Finite-size gap criteria for a 5-state chain with a matrix-product ground state

On an infinite chain with the states |0⟩, |1⟩, |2⟩, |3⟩, |4⟩, Ω has amplitudes ⋯A(s₁)A(s₂)⋯, where
A(0) = [[1,1,0], [1,−1,0], [0,0,1]]
A(1) = [[0,0,1], [0,0,−1], [−1,1,0]]
A(2) = [[0,0,1], [0,0,1], [1,1,0]]
A(3) = [[1,1,0], [1,1,0], [0,0,−1]]
A(4) = [[1,1,0], [1,1,0], [0,0,1]]
In H = Σhᵢ, each h projects 2 adjacent sites on the kernel of their density matrix in Ω. Bound the bulk gap Δ.

All bounds are rounded outwards (lower ones down, upper ones up).

The entries of A(s₁)A(s₂) give the 2-site states that occur in Ω:
(1,1): 2|00⟩ + 2|03⟩ + 2|04⟩ − |11⟩ + |12⟩ − |21⟩ + |22⟩ + 2|30⟩ + 2|33⟩ + 2|34⟩ + 2|40⟩ + 2|43⟩ + 2|44⟩
(1,2): 2|03⟩ + 2|04⟩ + |11⟩ + |12⟩ + |21⟩ + |22⟩ + 2|33⟩ + 2|34⟩ + 2|43⟩ + 2|44⟩
(1,3): 2|02⟩ + |10⟩ − |13⟩ + |14⟩ + |20⟩ − |23⟩ + |24⟩ + 2|32⟩ + 2|42⟩
(2,1): |11⟩ − |12⟩ − |21⟩ + |22⟩ + 2|30⟩ + 2|33⟩ + 2|34⟩ + 2|40⟩ + 2|43⟩ + 2|44⟩
(2,2): 2|00⟩ − |11⟩ − |12⟩ + |21⟩ + |22⟩ + 2|33⟩ + 2|34⟩ + 2|43⟩ + 2|44⟩
(2,3): 2|01⟩ − |10⟩ + |13⟩ − |14⟩ + |20⟩ − |23⟩ + |24⟩ + 2|32⟩ + 2|42⟩
(3,1): −|01⟩ + |02⟩ + 2|20⟩ + 2|23⟩ + 2|24⟩ + |31⟩ − |32⟩ − |41⟩ + |42⟩
(3,2): |01⟩ + |02⟩ − 2|10⟩ + 2|23⟩ + 2|24⟩ − |31⟩ − |32⟩ + |41⟩ + |42⟩
(3,3): |00⟩ − |03⟩ + |04⟩ − 2|11⟩ + 2|22⟩ − |30⟩ + |33⟩ − |34⟩ + |40⟩ − |43⟩ + |44⟩
They span 9 of 25 dimensions. Products of length 2 span all 3×3 matrices and 3 sites have exactly 9 zero-energy states. So on any longer stretch those differ only by their end indices, and Ω is the infinite chain's only one. The range of h is the orthogonal complement, spanned by these vectors:
|33⟩ − |44⟩; |34⟩ − |43⟩; |00⟩ + |11⟩ + |22⟩ − |33⟩; |03⟩ − |04⟩ + |33⟩ − |34⟩; |03⟩ − |12⟩ + |22⟩ − |33⟩; |21⟩ + |22⟩ + |30⟩ − |33⟩; |30⟩ + |33⟩ − |34⟩ − |40⟩; |00⟩ + |04⟩ + |11⟩ − |12⟩ + |21⟩ − |22⟩ − |34⟩ + |40⟩
|13⟩ + |14⟩; |31⟩ + |41⟩; |01⟩ − |13⟩ + |20⟩ − |42⟩; |02⟩ + |13⟩ − |20⟩ + |31⟩; |02⟩ + |13⟩ − |23⟩ − |32⟩; |10⟩ + |13⟩ − |20⟩ + |24⟩; |01⟩ + |02⟩ + |10⟩ − |14⟩ + |23⟩ − |24⟩; |01⟩ + |10⟩ − |20⟩ + |31⟩ − |32⟩ + |42⟩

H² is H plus anticommutators, and only those of overlapping terms can be negative. Projectors obey {h₁,h₂} ≥ −c(h₁ + h₂), where c² is the largest eigenvalue x < 1 of h₁h₂. Its distinct blocks with such an x above 0:
On the 63 states connected to |000⟩ h₁ and h₂ have ranks 40 and 40; x = 0.686
On the 62 states connected to |001⟩ h₁ and h₂ have ranks 40 and 40; x = 0.687
So c ≤ 0.829: H² ≥ (1 − 2c)H has coefficient −0.658 and fails.

Finite-size criteria. Let εₘ be the least nonzero level of m consecutive terms. Here ε₃ ≥ 0.1570, so for weights wⱼ the translates of (Σwⱼhⱼ)² sum to at least ε₃(Σwⱼ)²H/3, by Cauchy–Schwarz. That sum counts the products of terms n apart with weight qₙ = Σwⱼwⱼ₊ₙ. Compared with q₁H², it lacks only products of commuting terms, which are ≥ 0, and h² = h bounds its excess.
Knabe's flat weights: w = (1, 1, 1), q = (3, 2, 1), so 2H² + H ≥ (3²/3)·0.1570H, which is empty unless ε₃ > 1/3.
Gosset and Mozgunov's j(m + 1 − j): w = (3, 4, 3), q = (34, 24, 9), so 24H² + 10H ≥ (10²/3)·0.1570H, which is empty unless ε₃ > 3/10.

The transfer map E(X) = ΣA(s)XA(s)ᵀ is [[3,3,3,3,2], [3,1,3,1,0], [3,3,1,1,0], [3,1,1,3,2], [2,0,0,2,3]] on X₁₁,X₁₂,X₂₁,X₂₂,X₃₃ and [[1,1,0,2], [1,−1,2,0], [0,2,1,1], [2,0,1,−1]] on X₁₃,X₂₃,X₃₁,X₃₂. From (x + 2)(x − 10)(x² − 2)(x² − 10)(x³ − 3x² − 4x + 4) = 0 its top eigenvalue is λ = 10, with left eigenvector L = [[8,5,0], [5,6,0], [0,0,4]] and right R = [[8,5,0], [5,6,0], [0,0,4]]. The next in modulus is 3.78, so the correlation length is 1.03.

One site has density matrix [[126,0,0,159,175], [0,16,0,0,0], [0,0,96,0,0], [159,0,0,296,280], [175,0,0,280,296]]/830. A single mode Σₓe^(ikx)(Oₓ − ⟨O⟩)Ω is orthogonal to Ω, so Δ is at most its energy f/S, where f and S are the Fourier sums over all x of ⟨O₀†HOₓ⟩ and of the connected Cₓ = ⟨O₀†Oₓ⟩. Cₓ and S come from unrounded values. The 9 best distinct bounds from the |s⟩⟨t|, with k the best multiple of π/2 or π/3 for each O:
O | ⟨O⟩ | C₀, C₁, C₂ | f | k | S | Δ ≤
|0⟩⟨2| | 0 | 48/415, 26/2075, 8/2075 | 0.118 + 0.00931 cos k | 0 | 0.155 | 0.822
|0⟩⟨3| | 159/830 | 0.320, 0.00499, 0.00754 | 0.257 + 0.0278 cos k | π | 0.323 | 0.710
|0⟩⟨4| | 35/166 | 0.312, −0.00277, 0.00480 | 0.257 + 0.0236 cos k | π | 0.327 | 0.714
|1⟩⟨1| | 8/415 | 0.0189, 0.00445, 37/34445 | 0.02135 + 0.003336 cos k | 0 | 0.03148 | 0.785
|2⟩⟨0| | 0 | 63/415, 26/2075, 8/2075 | 0.1027 − 0.01252 cos k | 0 | 0.1907 | 0.473
|2⟩⟨2| | 48/415 | 0.102, 0.0252, 0.00513 | 0.112 + 0.00455 cos k | 0 | 0.169 | 0.690
|2⟩⟨3| | 0 | 148/415, −48/2075, 0.0120 | 0.2260 − 0.06009 cos k | 0 | 0.3395 | 0.489
|2⟩⟨4| | 0 | 148/415, 48/2075, 0.0166 | 0.226 + 0.000179 cos k | 0 | 0.449 | 0.504
|4⟩⟨2| | 0 | 48/415, 48/2075, 0.0166 | 0.14136 + 0.020941 cos k | 0 | 0.20784 | 0.781
Optimizing a plane wave of one tensor B that replaces the A's on 1, 2, 3 sites (36, 180, 900 parameters, 6 s) gives Δ ≤ 0.195, 0.183, 0.182 at k = 0.

The lower bounds from each length follow, but no length makes a finite-size criterion positive. A semidefinite program also looks for a γ for which H² − γH splits into positive m-term pieces and positive distant products, so Δ ≥ γ.
m | largest matrix | εₘ ≥ | unknowns in the program | γ | seconds
2 | 63 | 0.1712 | 72 | fails (≈ −0.40) | 0.08
3 | 313 | 0.1570 | – | not run | 0.1

So Δ ≤ 0.182, and none of these lower bounds is positive.